Casimir bounds for Cr₇V₄ as a polyhedron of 4 triangles, 4 quadrilaterals and 2 pentagons

Sites 1, 2, 5, 6, 7, 10, 11 are Cr³⁺ (s = 3/2); sites 3, 4, 8, 9 are V⁴⁺ (s = 1/2). H = Σ J Sᵢ·Sⱼ over 19 bonds (model values, cm⁻¹):
J = 120 on 3–4, 4–9, 8–9
J = 12 on 1–2, 1–10, 5–6, 5–11, 6–7, 10–11
J = 10 on 1–4, 2–3, 2–4, 3–11, 4–5, 6–9, 7–8, 7–9, 8–11, 9–10
Bound E₀, the lowest of its 262,144 energies, by splitting H into solvable pieces.

Bounds are rounded outwards (lower ones down, upper ones up). Gaps, the slack and its shares come from the printed numbers.

If H is a sum of pieces, E₀ is at least the sum of their lowest eigenvalues. S(A) sums the spins on the sites A, so S(A)² = Σ s(s+1) + 2Σ Sᵢ·Sⱼ. Two such spins of sizes a and b, coupled to c (written a ⊗ b → c), have S(A)·S(B) = [c(c+1) − a(a+1) − b(b+1)]/2. Images are under (1 6)(2 7)(3 8)(4 9)(5 10).

Minimizing each bond, E₀ ≥ −6×12×(3/2)×(3/2 + 1) − 10×10×(1/2)×(3/2 + 1) − 3×120×(1/2)×(1/2 + 1) = −665. That would need S₁₁·S(3,5,8,10) = −2×1.25 − 2×3.75 = −10, below its minimum −7.5.

A star is a site with some of its neighbours. A linear program shares the couplings among stars:
  10 S₃·S(2,4,11) ≥ −10×(1/2)×(7/2 + 1) = −22.5; likewise S₈·S(7,9,11)
  10 S₄·S(1,2,3) ≥ −10×(1/2)×(7/2 + 1) = −22.5; likewise S₉·S(6,7,8)
  12 S₁·S(2,10) ≥ −12×(3/2)×(3 + 1) = −72; likewise S₆·S(5,7)
  10 S₄·S(3,5) ≥ −10×(1/2)×(2 + 1) = −15; likewise S₉·S(8,10)
  60 S₄·S(3,9) ≥ −60×(1/2)×(1 + 1) = −60; likewise S₉·S(4,8)
  12 S₁₁·S(5,10) ≥ −12×(3/2)×(3 + 1) = −72
  30 S₃·S₄ ≥ −30×(1/2)×(1/2 + 1) = −22.5; likewise S₈·S₉
Pairs in several pieces get their full J: 60 + 30 + 3×10 = 120 on 3–4; 2×60 = 120 on 4–9 (and pairs equivalent by symmetry). So E₀ ≥ −2×22.5 − 2×22.5 − 2×72 − 2×15 − 2×60 − 72 − 2×22.5 = −501. No weights do better: ⟨Sᵢ·Sⱼ⟩ = −3.75 on 1–2, 6–7; −0.75 on 1–4, 2–3, 2–4, 3–4, 3–11, 4–5, 6–9, 7–8, 7–9, 8–9, 8–11, 9–10; −2.25 on 1–10, 5–6; −0.25 on 4–9; −3 on 5–11, 10–11 obeys all such inequalities at this energy. But it makes S(1,2,4)² = 8.25 + 2×(−3.75 − 2×0.75) = −2.25, below its minimum 0.75.

Adding triangles:
  10 S₃·S(2,4,11) ≥ −10×(1/2)×(7/2 + 1) = −22.5; likewise S₈·S(7,9,11)
  10 S₄·S(3,5,9) ≥ −10×(1/2)×(5/2 + 1) = −17.5; likewise S₉·S(4,8,10)
  2 S₁·S(2,10) ≥ −2×(3/2)×(3 + 1) = −12; likewise S₆·S(5,7)
  5 S(1,2,4)² ≥ 5×(1/2)×(3/2) = 3.75; likewise S(6,7,9)²
  50 S₄·S(3,9) ≥ −50×(1/2)×(1 + 1) = −50; likewise S₉·S(4,8)
  10 S₅·S(6,11) ≥ −10×(3/2)×(3 + 1) = −60; likewise S₁₀·S(1,11)
  2 S₁₁·S(5,10) ≥ −2×(3/2)×(3 + 1) = −12
  50 S₃·S₄ ≥ −50×(1/2)×(1/2 + 1) = −37.5; likewise S₈·S₉
Pairs in several pieces get their full J: 10 + 2 = 12 on 1–2, 1–10, 5–11; 2×50 + 2×10 = 120 on 3–4, 4–9 (and pairs equivalent by symmetry). Subtract the squares' s(s+1) terms, 10×0.75 + 20×3.75 = 82.5. So E₀ ≥ −2×22.5 − 2×17.5 − 2×12 + 2×3.75 − 2×50 − 2×60 − 12 − 2×37.5 − 82.5 = −486. Bicliques such as S(1,3)·S(2,4) gain nothing.

S(A)², S(B)² and S(A)·S(B) commute, so mixed pieces are solvable too, bonded or not:
  10 S₁₁·S(3,5,8,10) ≥ −10×(3/2)×(4 + 1) = −75
  10 S₁·S(2,4,10) ≥ −10×(3/2)×(7/2 + 1) = −67.5; likewise S₆·S(5,7,9)
  10 S(2,9)·S(3,4) + 15 S(3,4)² is least at 2 ⊗ 1 → 1: 10×(−3) + 15×2 = 0 [2 images]
  40 S(3,8)·S(4,9) + 40 S(4,9)² is least at 1 ⊗ 1 → 0: 40×(−2) + 40×2 = 0
  10 S₄·S(3,5,9) ≥ −10×(1/2)×(5/2 + 1) = −17.5; likewise S₉·S(4,8,10)
  2 S₁·S(2,10) ≥ −2×(3/2)×(3 + 1) = −12; likewise S₆·S(5,7)
  40 S₃·S₄ ≥ −40×(1/2)×(1/2 + 1) = −30; likewise S₈·S₉
  −50 S₃·S₉ ≥ −50×(1/2)×(1/2) = −12.5; likewise S₄·S₈
  2 S₅·S₁₁ ≥ −2×(3/2)×(3/2 + 1) = −7.5; likewise S₁₀·S₁₁
Pairs in several pieces get their full J: 10 + 2 = 12 on 1–2, 1–10, 5–11; 2×40 + 30 + 10 = 120 on 3–4; 40 + 10 − 50 = 0 on 3–9; 80 + 4×10 = 120 on 4–9 (and pairs equivalent by symmetry). Subtract the squares' s(s+1) terms, 140×0.75 = 105. So E₀ ≥ −75 − 2×67.5 − 2×17.5 − 2×12 − 2×30 − 2×12.5 − 2×7.5 − 105 = −474.

Any state's mean energy bounds E₀ from above. A collinear state with 2, 4, 5, 7, 8, 10 down frustrates 2–4, 3–11, 4–5, 6–9, 7–8 and gives −3×30 − 6×27 − 5×7.5 + 5×7.5 = −252. In a coupled state Sᵢ acts as gᵢS(A) (projection theorem), with g = 1 at first. Joining A to B adds the energy K times the product S(A)·S(B), where K = Σ J gᵢgⱼ over the bonds between them:
  Align S(2,10) to 3: g = 1/2.
  Align S(5,7) to 3: g = 1/2.
  S₃ with S₄, 1/2 ⊗ 1/2 → 0: product (0 − 0.75 − 0.75)/2 = −0.75, K = 120, energy −90.
  S₈ with S₉, 1/2 ⊗ 1/2 → 0: product (0 − 0.75 − 0.75)/2 = −0.75, K = 120, energy −90.
  S(5,7) with S₆, 3 ⊗ 3/2 → 3/2: product (3.75 − 12 − 3.75)/2 = −6, K = 2×12×(1/2) = 12, energy −72; g scales by (12 − 6)/3.75 = 8/5 and −3/5.
  S₁ with S(2,10), 3/2 ⊗ 3 → 3/2: product (3.75 − 3.75 − 12)/2 = −6, K = 2×12×(1/2) = 12, energy −72; g scales by (3.75 − 6)/3.75 = −3/5 and 8/5.
  S(1,2,10) with S(5,6,7), 3/2 ⊗ 3/2 → 3: product (12 − 3.75 − 3.75)/2 = 2.25, K = 0, energy 0; g scales by 1/2 and 1/2.
  S(1,2,5,6,7,10) with S₁₁, 3 ⊗ 3/2 → 3/2: product (3.75 − 12 − 3.75)/2 = −6, K = 2×12×(2/5) = 9.6, energy −57.6.
So E₀ ≤ −2×90 − 2×72 − 57.6 = −381.6, with S = 3/2 carried by S(1,2,5,6,7,10,11).

method | certified E₀ | relative gap to −405.85
19 bonds | ≥ −665.00 | 64%
+ 95 stars | ≥ −501.00 | 23%
+ 4 triangles | ≥ −486.00 | 20%
+ 6 bicliques | ≥ −486.00 | 20%
16 pieces as above | ≥ −474.00 | 17%
best mixed pieces found on pairs, ≤ 6 connected sites, stars or bicliques (0.3 s) | ≥ −446.08 | 9.9%
SDP, ⟨O†O⟩ ≥ 0 for O linear in the spins (30 moments, <0.1 s) | ≥ −567.76 | 40%
SDP, O quadratic (712 moments, 0.4 s) | ≥ −407.58 | 0.43%
collinear | ≤ −252.00 | 38%
coupled | ≤ −381.60 | 6.0%
matrix-product state (80 multiplets kept, S = 3/2, 0.7 s) | ≤ −405.85 | 0

Uncertified ⟨Sᵢ·Sⱼ⟩, averaged over images, in the matrix-product state (coupled state in brackets): −3.16 (−3.00) on 1–2, −0.07 (0.00) on 1–4, −2.69 (−3.00) on 1–10, −0.06 (0.00) on 2–3, 0.04 (0.00) on 2–4, −0.67 (−0.75) on 3–4, −0.10 (0.00) on 3–11, −0.15 (0.00) on 4–5, −0.25 (0.00) on 4–9, −2.82 (−2.40) on 5–11. The last split's slack, −405.85 + 474 = 68.15, divides among its pieces by how far their means in that state (from unrounded correlations) exceed their minima:
piece | mean | minimum | share with images
10 S₁₁·S(3,5,8,10) | −58.3 | −75 | 25%
10 S₁·S(2,4,10) | −59.2 | −67.5 | 24%
10 S₄·S(3,5,9) | −10.7 | −17.5 | 20%
−50 S₃·S₉ | −8.9 | −12.5 | 11%
40 S₃·S₄ | −26.9 | −30 | 9%
2 S₅·S₁₁ | −5.6 | −7.5 | 6%
10 S(2,9)·S(3,4) + 15 S(3,4)² | 1.5 | 0 | 4%
40 S(3,8)·S(4,9) + 40 S(4,9)² | 0.71 | 0 | 1%
2 S₁·S(2,10) | −11.70 | −12 | 1%
Rounding makes the shares total 101%.